Seven quantum particles joined as a network of 9 bonds: bounds from springs

Seven distinguishable particles of mass 1 move in the three-dimensional continuum at zero total momentum. They are bonded along 12, 13, 14, 15, 23, 24, 27, 34, 46, and H = Σpᵢ²/2mᵢ + Σ_bonds v(r), with ħ = 1. Bound the ground-state energy E for v = −1/√r and v = r.

Bounds are rounded outwards (lower ones down, upper ones up), and the constants in their formulas in the safe direction. Percentages come from the printed numbers.

If the kinetic energy is at least Σap², with each p conjugate to its bond, then E is at least the sum of the lowest levels e(a) of ap² + v. The naive split divides each particle's 1/2m equally among its bonds. Any springs kr²/2 on the bonds give a split that wastes nothing: if their ground state has ⟨r²⟩ = (3/2)D on a bond, then a = kD²/2 and p = Σₗ⟨rₗ·r⟩pₗ/⟨r²⟩ (optimized Hall–Post). In the tables D, a and e are rounded down in turn, and sums count each bond of a row. For k = 1 the normal modes' z = ω² solve (z² − 6z + 4)²(z² − 6z + 7) = 0, and are 0.7639, 0.7639, 1.586, 4.414, 5.236, 5.236, so Σω = ΣD ≈ 9.685.
bonds | naive a | D | a
12, 14, 24 | 1/8 + 1/8 = 1/4 | 0.94868 | 0.44999
13, 23, 34 | 1/8 + 1/6 = 7/24 | 0.97547 | 0.47577
15, 27, 46 | 1/8 + 1/2 = 5/8 | 1.30412 | 0.85036

For v = −1/√r, scaling gives e(a) ≥ −0.438042/a^(1/3). The best springs obey k ∝ 1/D^(5/4), solved by iteration (0.06 s) and rounded.
bond | naive e | e at k = 1 | tuned k | D | a | e
12 (×3) | −0.6954 | −0.5717 | 1 | 0.9748 | 0.4751 | −0.5614
13 (×3) | −0.6606 | −0.5612 | 0.97 | 0.9974 | 0.4824 | −0.5586
15 (×3) | −0.5124 | −0.4624 | 0.42 | 1.9495 | 0.7981 | −0.4723
Summing over bonds gives E ≥ −5.6052 (naive), −4.7859 (k = 1) and −4.7769 (tuned k). Parabolas α + 0.0445 kr²/2 that touch v lie above it, so envelope theory gives Σα + (3/2)Σω ≤ −6.5525 + 12.4252 × √0.0445, and E ≤ −3.9314. A Gaussian with variances sD has ⟨H⟩ ≤ 3.1063/s − 7.3619/s^(1/4), so E ≤ −4.6374 at s = 2.01. Write it as exp(−ρ²/4s). Any function of this hyperradius ρ sees at most −0.69029∇² − 14.895/√ρ in 18 dimensions, the operator that reproduces those terms, so E ≤ −4.6626.
Thus −4.7769 ≤ E ≤ −4.6626. Relative to the best upper bound, the three splits fall short by 20%, 2.6% and 2.5%, and the envelope misses by 16%. Tuning the springs closes 7% of the gap left at k = 1.

For v = r, scaling gives e(a) ≥ 2.3381 a^(1/3). The best springs obey k ∝ 1/√D, solved by iteration (0.05 s) and rounded.
bond | naive e | e at k = 1 | tuned k | D | a | e
12 (×3) | 1.472 | 1.79169 | 1 | 0.95583 | 0.45680 | 1.80068
13 (×3) | 1.550 | 1.82527 | 0.99 | 0.98197 | 0.47731 | 1.82724
15 (×3) | 1.999 | 2.21512 | 0.82 | 1.43003 | 0.83844 | 2.20472
Summing over bonds gives E ≥ 15.063 (naive), 17.49624 (k = 1) and 17.49792 (tuned k). Parabolas α + 0.784 kr²/2 that touch v lie above it, so envelope theory gives Σα + (3/2)Σω ≤ 6.180 + 13.953 × √0.784, and E ≤ 18.535. A Gaussian with variances sD has ⟨H⟩ ≤ 3.48820/s + 15.1493 √s, so E ≤ 17.549 at s = 0.596. Functions of its hyperradius see at most −0.775156∇² + 3.62064 ρ in 18 dimensions, so E ≤ 17.538.
Thus 17.49792 ≤ E ≤ 17.538. Relative to the best upper bound, the three splits fall short by 14%, 0.24% and 0.23%, and the envelope misses by 5.7%. Tuning the springs closes 4% of the gap left at k = 1.